Two qubits with XY exchange, and one mode with transverse coupling

With Pauli matrices X, Y, Z and an untruncated oscillator a, in units of a's quantum,
H = 0.25(Z₁ + Z₂) + X₁X₂ + Y₁Y₂ + a†a + 0.4X₂(a + a†).
Bound the ground energy E from below, by sums of squares and by constraints on the ground state's moments.

Bounds are rounded outwards (lower ones down, upper ones up). Gaps and percentages come from the printed numbers, unless stated otherwise.

H is real and commutes with Z₁Z₂(−1)^(a†a). A Ritz state with up to 6 quanta gives E ≤ −2.05695832, which is S ≈ 0.0570 below the uncoupled level at −2.000. Dropping the square A†A with A = 0.4X₂ + a leaves −0.16 + 0.25(Z₁ + Z₂) + X₁X₂ + Y₁Y₂, so E ≥ −2.1600, a gap of 1.8 S.

Any other squares A†A may be dropped too, if what remains acts on the qubits alone. Letting A combine a, a† and qubit operators of the same symmetry gives −2.0586, closing 98% of that gap. Further terms in A, the best pair first, with the runners-up in brackets:
Z₁Z₂a and Z₁Z₂a†: −2.057010, 99.9% closed (in their place, the pair with Y₁Y₂a would reach about −2.057021 and that with Z₂a −2.058034).

Pruned and rounded, such a certificate is H = R + Σ Qᵢⱼvᵢ†vⱼ, with Q positive semidefinite and given by its lower triangle:
v = (X₂, iY₁Z₂, a, a†),
Q = [0.513; 0.469, 0.449; 0.273, 0.126, 0.962; 0.127, 0.126, 0, 0.038].
Expanding reproduces H's terms with oscillators, here up to adjoints:
X₂a: 0.273 + 0.127 = 0.4
a†a: 0.962 + 0.038 = 1
iY₁Z₂a: −0.126 + 0.126 = 0
What remains is R = −1 + 0.25(Z₁ + Z₂) + X₁X₂ + 0.062Y₁Y₂, whose lowest eigenvalue gives E ≥ −2.063. This short version closes 94% of the first gap.

Allowing every A that is linear in the oscillator is the same as minimizing ⟨H⟩ over moments of degree 2 with all ⟨A†A⟩ ≥ 0, and gives −2.056980. An eigenstate also has ⟨[H, O]⟩ = 0, which that optimum violates. Of the most violated cases, these four gain most, with shares from unrounded bounds:
[H, Z₁a²] = −0.8Z₁X₂a − 2Z₁a² + 2i(X₁Y₂a² − Y₁X₂a²) has the mean −0.019. Imposed alone, it closes 73% of what is left.
[H, iY₁X₂a²] = −0.8iY₁a − 2(Z₁a² − Z₂a²) + 0.5(X₁X₂a² − Y₁Y₂a²) − 2iY₁X₂a² has the mean −0.017. Imposed alone, it closes 71% of what is left.
[H, iY₁X₂a†a] = 0.4i(Y₁a − Y₁a†) − 2(Z₁a†a − Z₂a†a) + 0.5(X₁X₂a†a − Y₁Y₂a†a) has the mean −0.0022. Imposed alone, it closes 56% of what is left.
[H, X₁Z₂a] = −0.4iX₁Y₂ − 2iY₂a − X₁Z₂a + 0.5iY₁Z₂a − 0.8i(X₁Y₂a² + X₁Y₂a†a) has the mean 0.0027. Imposed alone, it closes 12% of what is left.
A ground state has ⟨O†[H, O]⟩ ≥ 0 as well, since O cannot lower its energy. One case limits the fourth moment:
O = a²: ⟨0.8X₂a†²a + 2a†²a²⟩ ≤ 0.

In the table O runs over the products whose commutator fits the degree, and ⟨Oᵢ†[H, Oⱼ]⟩ is a positive matrix.
constraints | moments | lower bound | gap/S | time
degree 2: squares | 27 | −2.056980 | 3.8e-4 | 10 ms
and [H, O] | 27 | −2.05695833* | 1.8e-7 | 10 ms
and O†[H, O] | 27 | −2.05695833* | 1.8e-7 | 40 ms
degree 4: squares alone | 65 | −2.056980 | 3.8e-4 | 30 ms
and O†[H, O] for O = a² | 65 | −2.05695834 | 3.5e-7 | 30 ms
and [H, O] | 65 | −2.05695833* | 1.8e-7 | 40 ms
and O†[H, O] | 65 | −2.05695833* | 1.8e-7 | 80 ms
*Proved, but the solver was too inaccurate to tell whether these constraints give more.
Squares of degree 4 alone gain nothing, as their quartic terms cannot cancel. The solver's residuals are bounded with the ground state's ‖aᵏψ‖ ≤ 0.4ᵏ, which follows from taking those powers for O. Maximizing ⟨H⟩ under the last row's constraints gives E ≤ −2.0569583 with no trial state.

With ⟨H⟩ held below the Ritz bound, the sixth row encloses these moments of the equal mixture of ground states:
moment | first row's optimum (uncertified) | proved
⟨Z₁⟩ | −0.011 | [−0.0116, −0.0115]
⟨Z₂⟩ | −0.002 | [−0.0019, −0.0018]
⟨X₁X₂⟩ | −0.999 | [−0.9989, −0.9988]
⟨Y₁Y₂⟩ | −0.960 | [−0.9603, −0.9602]
⟨X₂a⟩ | −0.148 | [−0.1480, −0.1479]
⟨a²⟩ | 0.059 | [0.0591, 0.0592]
⟨a†a⟩ | 0.024 | [0.0238, 0.0239]